N-representability conditions along a potential curve: starting from 5 electrons in 5 orbitals of the radical cation of 2H-azirine with its C2–H6 bond stretched to 1.20 Å

We compare three geometries.
A. C₂H₃N⁺, the radical cation of 2H-azirine (SMILES C1C=N1, with its heavy atoms numbered from the left), with its C2–H6 bond stretched from 1.07 to 1.20 Å. Its heavy atoms lie in the xy plane. Bond lengths in Å: C1–C2 1.65; C2–N 1.21; C1–N 1.41.
B. C₂H₃N⁺, the radical cation of 2H-azirine, with its C2–H6 bond stretched from 1.07 to 1.40 Å. Its heavy atoms lie in the xy plane. Bond lengths in Å: C1–C2 1.65; C2–N 1.21; C1–N 1.41.
C. C₂H₃N⁺, the radical cation of 2H-azirine, with its C2–H6 bond stretched from 1.07 to 1.65 Å. Its heavy atoms lie in the xy plane. Bond lengths in Å: C2–N 1.21; C1–N 1.41.

We keep 5 electrons in 5 localized ROHF/cc-pVDZ orbitals of the doublet, and freeze the other 16. Filled in the mean field: 1 = σ(C2–H6), 2 = πz(C2–N). Half filled: 3 = p(C1) + p(C2) + sp(N). Empty: 4 = πz*(C2–N), 5 = σ*(C2–H6).

H = Σ h_pq E_pq + ½ Σ (pq|rs)(E_pq E_rs − δ_qr E_ps), where E_pq = a_p†a_q + b_p†b_q, and a and b annihilate up and down electrons. Our bounds are for this finite model, defined by these rounded integrals, with h_pq = h_qp, (pq|rs) = (qp|rs) = (rs|pq) and all others zero. Repulsion integrals under 3 were replaced by their mean field. All energies are in millihartree. H leaves out the nuclear repulsion and the frozen electrons' energy, which change with the geometry, so only the gaps can be compared between geometries. Each integral is given at A/B/C.
h11 = −2722/−2580/−2455, h22 = −2439/−2412/−2385, h33 = −2106/−2078/−2045, h44 = −2178/−2144/−2111, h55 = −1830/−1842/−1809, h13 = −16/−31/−52, h15 = −242/−260/−280, h24 = −119/−110/−102, h35 = −6/3/23
(11|11) = 678/627/581, (11|22) = 362/353/347, (11|33) = 320/315/312, (11|44) = 437/426/420, (11|55) = 618/567/509, (22|22) = 539/540/541, (22|33) = 406/403/397, (22|44) = 518/518/517, (22|55) = 329/309/286, (33|33) = 437/433/425, (33|44) = 403/400/394, (33|55) = 292/280/268, (44|44) = 543/543/543, (44|55) = 391/366/337, (55|55) = 648/615/578
(12|12) = 16/17/17, (13|13) = 21/24/27, (14|14) = 42/43/45, (15|15) = 146/143/134, (23|23) = 11/11/10, (24|24) = 152/151/150, (25|25) = 8/7/6, (34|34) = 14/14/13, (35|35) = 14/17/23, (45|45) = 20/19/17
(11|13) = −28/−24/−17, (11|15) = 45/58/74, (11|24) = 114/109/106, (11|35) = 27/27/26, (22|13) = 11/14/19, (22|15) = 77/79/80, (22|24) = −52/−53/−53, (22|35) = −15/−19/−26, (33|13) = 22/26/31, (33|15) = 54/54/52, (33|24) = −34/−33/−31, (33|35) = −17/−22/−31, (44|13) = 8/12/17, (44|15) = 99/103/106, (44|35) = −9/−13/−19, (55|13) = −36/−38/−41, (55|15) = −27/−34/−42, (55|24) = 97/87/75, (55|35) = 36/43/54
(12|14) = 25/25/26, (12|25) = 10/10/9, (12|45) = 16/16/16, (13|15) = 17/19/21, (13|24) = −5/−4/−3, (13|35) = 0/0/−7, (14|25) = 16/15/15, (14|45) = 26/26/26, (15|24) = 37/38/39, (15|35) = −22/−27/−33, (23|34) = −4/−4/−4, (24|35) = 10/11/12, (25|45) = 12/11/10

We want one set of conditions that bounds the energy E of the lowest doublet well at all three geometries. Which are needed where? The variational 2-RDM (two-electron reduced density matrix) lower bound, or bootstrap, is a semidefinite program. Its unknowns are the one- and two-body moments (expectation values), and it minimizes ⟨H⟩ under conditions that the true state meets. The moments that it finds, the minimizer, need not be those of any state. They can be taken real, and averaged over spin rotations and the changes of orbitals' signs that leave H unchanged. For an open shell, averaging over rotations makes the program smaller but the bound weaker. We start with the sum rules ⟨N⟩ = 5, ⟨E_pq N⟩ = 5⟨E_pq⟩ and ⟨S²⟩ = ¾, and with ⟨O†O⟩ ≥ 0 for every O that removes two electrons (the P condition), adds two (Q) or moves one (G). At each step we try further conditions, going on to larger ones, up to a limit, if none gains much. We shortlist them by their results, and from that list keep the cheapest that lowers the largest gap at least nine tenths as much as the best.

For orbital 1, say, α1 = a1†a1, β1 = b1†b1, α1′ = 1 − α1, n1 = E11, m1 = 2 − n1, q1 = n1 − 1, S1 is its spin, and s1 and d1 project on single and double occupation. Numbers are computed in floating point unless they are called proved. Proved bounds are rounded outwards. Unproved energies and gains can be off by 1 in their last digit, as we round them so that they add up. Working uses the printed numbers, an expectation value given without working uses the unrounded moments, and a 0 may be a small number rounded.

The upper bounds come from trial states. Their main configurations are given as the number of electrons in each orbital, with their weights rounded down.
At A, the lowest doublet eigenvector is at −8422.616, with 22100 95.1%, 20120 3.5%, 02102 0.80%, 11111 0.24%, 21110 0.12%, 02120 0.05%.
At B, the lowest doublet eigenvector is at −8167.749, with 22100 94.4%, 20120 3.4%, 02102 1.2%, 11111 0.36%, 21110 0.14%, 12002 0.09%.
At C, the lowest doublet eigenvector is at −7924.189, with 22100 93.1%, 20120 3.2%, 02102 1.9%, 11111 0.57%, 12101 0.26%, 12002 0.24%.

Step 1. P, Q and G leave gaps of 4.145, 5.368 and 6.538.

We look at A. We show a few of the moments, rounded, in units of 10⁻⁴. We mostly pick ones that differ a lot from the trial state's, or that a test below depends on.
moment | meaning | trial state | minimizer
q3 | excess electrons in orbital 3 | −2 | 0
m1n4 | holes in σ(C2–H6) times electrons in πz*(C2–N) | 64 | 223
m2q3 | holes in πz(C2–N) times excess electrons in orbital 3 | −1 | 88
S3·S4 | spin correlation of orbital 3 and πz*(C2–N) | −7 | 67
S3·S5 | spin correlation of orbital 3 and σ*(C2–H6) | 0 | −63
E51² | a pair from σ(C2–H6) to σ*(C2–H6) | −1823 | −1952
E51E42 | electrons from σ(C2–H6) to σ*(C2–H6) and from πz(C2–N) to πz*(C2–N) | −607 | −822
Against the trial state, the minimizer changes the terms of H that move no electrons by +4.56. Among the others, it saves most on moving a pair from σ(C2–H6) to σ*(C2–H6) (−1.88), then two electrons from σ(C2–H6) and πz(C2–N) to πz*(C2–N) and σ*(C2–H6) (−1.73), then a pair from σ(C2–H6) to πz*(C2–N) (−1.63).

To find the numbered tests, we scan thousands of simple inequalities at the minimizer, and pick a few that it breaks, favouring short ones with a large estimated gain.

(1) X = α3 + β3 − α2′ takes integer values, so X(X − 1) ≥ 0.
⟨½X(X − 1)⟩ = ⟨α2′ − α2′α3 − α2′β3 + α3β3⟩ = 400 − 217 − 227 + 9 = −35, which is impossible. The trial state gives 3.3.

We look at B.
moment | meaning | trial state | minimizer
d5 | σ*(C2–H6) doubly occupied | 144 | 186
S3·S4 | spin correlation of orbital 3 and πz*(C2–N) | −7 | 74
S3·S5 | spin correlation of orbital 3 and σ*(C2–H6) | −1 | −99
E41² | a pair from σ(C2–H6) to πz*(C2–N) | −502 | −1078
E51E42 | electrons from σ(C2–H6) to σ*(C2–H6) and from πz(C2–N) to πz*(C2–N) | −732 | −1065
Against the trial state, the minimizer changes the terms of H that move no electrons by +5.87. Among the others, it saves most on moving two electrons from σ(C2–H6) and πz(C2–N) to πz*(C2–N) and σ*(C2–H6) (−2.51), then a pair from σ(C2–H6) to πz*(C2–N) (−2.48), then a pair from σ(C2–H6) to σ*(C2–H6) (−1.52).

(2) The spin of σ*(C2–H6) can't pair fully with σ(C2–H6) and orbital 3 at once. They have spin j ≤ 1, and its product with a spin ½ is at least −(j + 1)/2. So S5·(S1 + S3) ≥ −s5.
⟨s5 + S1·S5 + S3·S5⟩ = 28 + (−16) + (−99) = −87, which is impossible. The trial state gives 39. Mixing in 87/126 ≈ 69% of the trial state would repair it, so alone it can close at most that much of the gap.

We look at C.
moment | meaning | trial state | minimizer
d4 | πz*(C2–N) doubly occupied | 348 | 409
S1·S4 | spin correlation of σ(C2–H6) and πz*(C2–N) | 5 | 28
S2·S3 | spin correlation of πz(C2–N) and orbital 3 | 4 | 78
S3·S5 | spin correlation of orbital 3 and σ*(C2–H6) | 6 | −124
E41² | a pair from σ(C2–H6) to πz*(C2–N) | −560 | −1202
Against the trial state, the minimizer changes the terms of H that move no electrons by +8.36. Among the others, it saves most on moving a pair from σ(C2–H6) to πz*(C2–N) (−2.89), then two electrons from σ(C2–H6) and πz(C2–N) to πz*(C2–N) and σ*(C2–H6) (−2.84), then a pair from πz(C2–N) to πz*(C2–N) (−1.82).

(3) W = S2·S4 − 2 S1·S4 vanishes unless πz*(C2–N) has an unpaired electron. If only orbital 2 has one too, W ≥ −¾, and if only 1 has, W ≥ −½. If both have, W is −¼ in the quartet and ¼ ± ½√7 in the doublets. So, rounding down, W ≥ −(9/8) s4.
⟨(9/8) s4 + S2·S4 − 2 S1·S4⟩ = (9/8)(39) + (−39) − 2(28) ≈ −51, which is impossible. The trial state gives 62.

(4) The spin of σ(C2–H6) can couple to πz*(C2–N) only while that holds one electron, and S1·S4 is −¾ in a singlet and ¼ in a triplet. So S1·S4 ≤ ¼ s4.
⟨¼ s4 − S1·S4⟩ = ¼(39) − 28 = −18.25, which is impossible. The trial state gives 14.4. So alone it can close at most 18.25/32.65 ≈ 56% of the gap.

Erdahl's T1 condition is ⟨O†O + OO†⟩ ≥ 0 for any sum O of products of three annihilators. The three-body terms cancel. T2 is like T1, but for products of a creator followed by two annihilators. Braces limit O to some orbitals. Three sets in braces give the orbitals for each of O's three factors. Doublet or quartet limits O to that spin. We can ask that a few orbitals have a positive reduced density matrix, with only the electron numbers and spins that the other orbitals can complete. Its higher moments are new unknowns, shared with any other condition on those orbitals.
A condition's cost is its number of Lagrange multipliers: one for an equation or inequality, and r(r + 1)/2 for each spin block with r rows, which makes 1000 for P, Q and G. Its gain is the rise in the bound when we add it and solve again.
To search for good orbitals for a type of condition, we estimate the gains of many choices at one geometry, solve with up to three of the most promising, and list the best at that geometry. Other candidates may just take the orbitals of a numbered test. In all we solve with 18 conditions, and list 10.
condition | cost | gain at A | gain at B | gain at C | largest gap
(2) alone | 1 | 0.040 | 0.097 | 0.062 | 6.476
(4) alone | 1 | 0.001 | 0.048 | 0.214 | 6.324
density matrix of {1,4} | 15 | 0.082 | 0.121 | 0.214 | 6.324
(1) for every choice of orbitals | 20 | 0.158 | 0.184 | 0.117 | 6.421
T1 on {1,3,5} | 37 | 0.435 | 0.703 | 0.836 | 5.702
quartet T2 on {1,4,5}†{1,4}{2,4} | 45 | 0.356 | 0.547 | 0.885 | 5.653
T2 on {1,2,3,5}†{1}{5} | 46 | 0.264 | 0.313 | 0.215 | 6.323
T2 on {1,3,5}†{2}{2,4} | 51 | 0.459 | 0.767 | 1.341 | 5.197
density matrix of {1,2,4} | 103 | 0.900 | 1.434 | 1.916 | 4.622
T1 on {2,5}{1,3,4}{1,3,4} | 192 | 1.523 | 2.024 | 1.912 | 4.626
We keep the density matrix of {1,2,4}, and the gaps become 3.245, 3.934 and 4.622.

Step 2. The largest gap is at C.
moment | meaning | trial state | minimizer
m2n4 | holes in πz(C2–N) times electrons in πz*(C2–N) | 1433 | 1584
S2·S3 | spin correlation of πz(C2–N) and orbital 3 | 4 | 117
S3·S5 | spin correlation of orbital 3 and σ*(C2–H6) | 6 | −169
E32E43 | electrons from πz(C2–N) to orbital 3 and from orbital 3 to πz*(C2–N) | 150 | 860
E51E42 | electrons from σ(C2–H6) to σ*(C2–H6) and from πz(C2–N) to πz*(C2–N) | −870 | −1097

(5) X = β3 + α4 − α2′ takes integer values, so X(X − 1) ≥ 0.
⟨½X(X − 1)⟩ = ⟨α2′ − α2′β3 − α2′α4 + β3α4⟩ = 412 − 271 − 404 + 191 = −72, which is impossible. The trial state gives 20.2. So alone it can close at most 72/92.2 ≈ 78% of the gap.

(6) This tests the amplitude for moving an electron from πz(C2–N) to πz*(C2–N) with the T2 operators u = b2†a2b3, v = b4†b3a4 and w = b2†a3b4, writing (u,v) for ⟨u†v + vu†⟩.
(u,u) = ⟨α2β2′β3 + α2′β2β3′⟩ = ⟨α2′ − α2′β2′ − α2′β3 + β2′β3⟩ = 412 − 381 − 271 + 193 = −47, which is already impossible
(v,v) = ⟨β3α4β4′ + β3′α4′β4⟩ = ⟨β4 + β3α4 − β3β4 − α4β4⟩ = 435 + 191 − 252 − 404 = −30, which is already impossible
(w,w) = ⟨β2′α3β4 + β2α3′β4′⟩ = ⟨1 − β2′ − α3 − β4 + β2′α3 + β2′β4 + α3β4⟩ = 10000 − 412 − 4965 − 435 + 271 + 404 + 191 = 5054
(u,v) = ⟨a2†b4†b2a4⟩ = 16
(u,w) = ⟨a3†b4†b3a2⟩ = 337
(v,w) = 0
For O = 11u − 6v − w, (O,O) = 121(−47) + 36(−30) + 5054 − 132(16) − 22(337) + 12(0) = −11239, which is impossible. The trial state gives 7250.

We solve with 22 conditions, and list 11. From a long list like this one we also drop some at random, but never the best of all at that geometry.
condition | cost | gain at A | gain at B | gain at C | largest gap
(5) alone | 1 | 0.111 | 0.157 | 0.225 | 4.397
T1 on {2,3,4} | 37 | 0.409 | 0.471 | 0.508 | 4.114
quartet T2 on {1,2,3}†{1,5}{2,5} | 45 | 0.352 | 0.403 | 0.394 | 4.228
T2 on {2,4}†{3}{2,4} | 46 | 0.287 | 0.363 | 0.435 | 4.187
(6) for every choice of orbitals | 60 | 0.125 | 0.184 | 0.251 | 4.371
T2 on {1,3,5}†{2,4}{2,4} | 84 | 0.343 | 0.419 | 0.699 | 3.923
density matrix of {2,3,4} | 103 | 0.418 | 0.486 | 0.536 | 4.086
quartet T2 on {1,2,5}†{1,2,5}{2,4,5} | 171 | 1.031 | 1.135 | 1.075 | 3.547
T1 on {1,2,4,5} | 220 | 1.235 | 1.234 | 1.053 | 3.569
density matrices of {1,2,3}, {1,3,5} and {2,3,4} | 309 | 0.969 | 1.188 | 1.190 | 3.432
T2 on {1,2,4,5}†{5}{1,2,3,5} | 484 | 1.200 | 1.350 | 1.204 | 3.418
We keep the density matrices of {1,2,3}, {1,3,5} and {2,3,4}, and the gaps become 2.276, 2.746 and 3.432.

Step 3. The largest gap is at C.
moment | meaning | trial state | minimizer
m1m2 | holes in σ(C2–H6) times holes in πz(C2–N) | 106 | 247
m1n4 | holes in σ(C2–H6) times electrons in πz*(C2–N) | 140 | 320
n4n5 | electrons in πz*(C2–N) times electrons in σ*(C2–H6) | 110 | 262
S2·S5 | spin correlation of πz(C2–N) and σ*(C2–H6) | 4 | 31
E41E52 | electrons from σ(C2–H6) to πz*(C2–N) and from πz(C2–N) to σ*(C2–H6) | −619 | −824

(7) This tests the amplitude for moving two electrons from σ(C2–H6) and πz*(C2–N) to πz(C2–N) and σ*(C2–H6) with the T2 operators u = a2†a1a5, v = b4†a5b5 and w = a2†a1a3.
(u,u) = ⟨α1α2′α5 + α1′α2α5′⟩ = ⟨α1′ − α1′α2′ − α1′α5 + α2′α5⟩ = 302 − 51 − 277 + 48 = 22
(v,v) = ⟨β4′α5β5 + β4α5′β5′⟩ = ⟨β4 − β4α5 − β4β5 + α5β5⟩ = 421 − 77 − 54 + 262 = 552
(w,w) = ⟨α1α2′α3 + α1′α2α3′⟩ = ⟨α1′ − α1′α2′ − α1′α3 + α2′α3⟩ = 302 − 51 − 142 + 206 = 315
(u,v) = ⟨−a2†b5†b4a1⟩ = 149
(u,w) = ⟨−a5†a3α1′ + a5†a3α2′⟩ = −33 + (−44) = −77
(v,w) = 0
For O = 11u − 3v + 2w, (O,O) = 121(22) + 9(552) + 4(315) − 66(149) + 44(−77) − 12(0) = −4332, which is impossible. The trial state gives 2325. So alone it can close at most 4332/6657 ≈ 65% of the gap.

(8) The spin of σ*(C2–H6) can couple to πz(C2–N) only while that holds one electron. So S2·S5 ≤ ¼ s2.
⟨¼ s2 − S2·S5⟩ = ¼(72) − 31 = −13, which is impossible. The trial state gives 15.4.

We solve with 15 conditions, and list 9.
condition | cost | gain at A | gain at B | gain at C | largest gap
(7) alone | 1 | 0.085 | 0.162 | 0.324 | 3.108
(7) with any coefficients | 6 | 0.220 | 0.287 | 0.387 | 3.045
density matrix of {2,5} | 15 | 0.027 | 0.034 | 0.024 | 3.408
(8) for every choice of orbitals | 20 | 0.027 | 0.034 | 0.024 | 3.408
T2 on {2,5} | 39 | 0.015 | 0.014 | 0.003 | 3.429
T2 on {1,5}†{1,5}{2,4} | 172 | 1.034 | 1.029 | 0.781 | 2.651
T1 on {1,2,4,5} | 220 | 1.133 | 1.141 | 1.075 | 2.357
density matrices of {1,2,5}, {1,4,5} and {2,3,5} | 309 | 1.016 | 1.128 | 1.111 | 2.321
T1 on {1,5}{1,2,3,5}{1,2,4,5} | 451 | 1.525 | 1.693 | 1.910 | 1.522
We keep T1 on {1,5}{1,2,3,5}{1,2,4,5}, and the gaps become 0.751, 1.053 and 1.522.

Step 4. The largest gap is at C. The unit is now 10⁻⁵.
moment | meaning | trial state | minimizer
s3 | orbital 3 singly occupied | 99587 | 99267
m1n4 | holes in σ(C2–H6) times electrons in πz*(C2–N) | 1398 | 1695
m1n5 | holes in σ(C2–H6) times electrons in σ*(C2–H6) | 9723 | 10147
S4·S5 | spin correlation of πz*(C2–N) and σ*(C2–H6) | −415 | −553
E51E42 | electrons from σ(C2–H6) to σ*(C2–H6) and from πz(C2–N) to πz*(C2–N) | −8702 | −9789

(9) X = β3 + α4 + α5 − α1′ − α2′ takes integer values, so X(X − 1) ≥ 0.
⟨½X(X − 1)⟩ = ⟨α1′ + α2′ + α1′α2′ − α1′β3 − α1′α4 − α1′α5 − α2′β3 − α2′α4 − α2′α5 + β3α4 + β3α5 + α4α5⟩ = 2953 + 3908 + 139 − 1451 − 402 − 2630 − 1995 − 3714 − 282 + 1999 + 1273 + 155 = −47, which is impossible. The trial state gives 54. So alone it can close at most 47/101 ≈ 47% of the gap.

T2′ extends T2 by letting each of its two squares add its own single annihilators, on any of the same orbitals, to O.
We solve with 21 conditions, and list 9.
condition | cost | gain at A | gain at B | gain at C | largest gap
(9) alone | 1 | 0.000 | 0.001 | 0.019 | 1.503
quartet T2 on {1,3,5}†{1,5}{2,4,5} | 120 | 0.036 | 0.040 | 0.036 | 1.486
T1 on {1,3,4,5} | 220 | 0.062 | 0.078 | 0.111 | 1.411
quartet T2 on {1,3,4,5}†{1,4,5}{2,4,5} | 300 | 0.053 | 0.055 | 0.052 | 1.470
T2 on {1,3,5}†{1,5}{2,4} | 378 | 0.045 | 0.057 | 0.073 | 1.449
T2 on {1,4,5} | 423 | 0.009 | 0.011 | 0.005 | 1.517
T2′ on {1,4,5} | 606 | 0.009 | 0.011 | 0.005 | 1.517
all of T1 | 875 | 0.314 | 0.410 | 0.616 | 0.906
T2′ on {2,4,5}†{3,4}{2,4,5} | 981 | 0.093 | 0.094 | 0.128 | 1.394
We keep all of T1, and the gaps become 0.437, 0.643 and 0.906.

Step 5. The largest gap is at C. The unit is now 10⁻⁴.
moment | meaning | trial state | minimizer
m2 | holes in πz(C2–N) | 755 | 784
s3 | orbital 3 singly occupied | 9959 | 9938
S1·S2 | spin correlation of σ(C2–H6) and πz(C2–N) | −42 | −51
S4·S5 | spin correlation of πz*(C2–N) and σ*(C2–H6) | −42 | −51
E41E52 | electrons from σ(C2–H6) to πz*(C2–N) and from πz(C2–N) to σ*(C2–H6) | −619 | −735

We solve with 19 conditions, and list 9.
condition | cost | gain at A | gain at B | gain at C | largest gap
T2 on {1,2} | 39 | 0.000 | 0.000 | 0.000 | 0.906
density matrices of {1,2,5}, {1,3,4}, {1,4,5} and {2,3,5} | 412 | 0.009 | 0.018 | 0.051 | 0.855
T2 on {1,2,3} | 423 | 0.000 | 0.000 | 0.000 | 0.906
density matrix of {1,2,4,5} | 750 | 0.184 | 0.280 | 0.332 | 0.574
quartet T2 on {1,3,4,5}†{1,2,4,5}{2,3,4,5} | 820 | 0.042 | 0.095 | 0.125 | 0.781
T2 on {1,3,5}†{2,4}{1,3,5} | 837 | 0.028 | 0.045 | 0.064 | 0.842
quartet T2 | 1275 | 0.067 | 0.129 | 0.160 | 0.746
T2 on {1,2,4,5} | 2380 | 0.013 | 0.026 | 0.048 | 0.858
T2 on {1,2,3,4,5}†{1,4,5}{2,4,5} | 2950 | 0.035 | 0.060 | 0.108 | 0.798
We keep the density matrix of {1,2,4,5}, and the gaps become 0.253, 0.363 and 0.574.

The non-parallelity error, the largest gap less the smallest, has gone from 2.393 to 0.321. For comparison, P, Q and G would leave 0.463, 0.667 and 0.931 with all of T1 at a cost of 875, or 0.059, 0.100 and 0.166 with all of T2′ at a cost of 10455.

For the member of the multiplet with Sz = S, which S₊ annihilates, instead of the average over rotations, P, Q and G alone would cost 2795 and leave an energy gap of 2.524 at A, 3.146 at B and 3.654 at C.

For the conditions that we kept, the Lagrange multipliers write H as a constant plus terms with nonnegative expectation values (a sum-of-squares certificate, too long to print). Rounding them and the trial states, checking in exact arithmetic and rounding the result outwards proves −8422.869 ≤ E(A) ≤ −8422.615, −8168.113 ≤ E(B) ≤ −8167.749 and −7924.763 ≤ E(C) ≤ −7924.188.
Evaluating the certificate in the trial state shows where the remaining gap at C is, rounded so as to add up: 0.001 in P, 0.277 in G, 0.002 in the density matrix of {1,2,4}, 0.039 in the density matrices of {1,2,3}, {1,3,5} and {2,3,4}, 0.198 in all of T1 and 0.057 in the density matrix of {1,2,4,5}. The other conditions have under 0.001 each.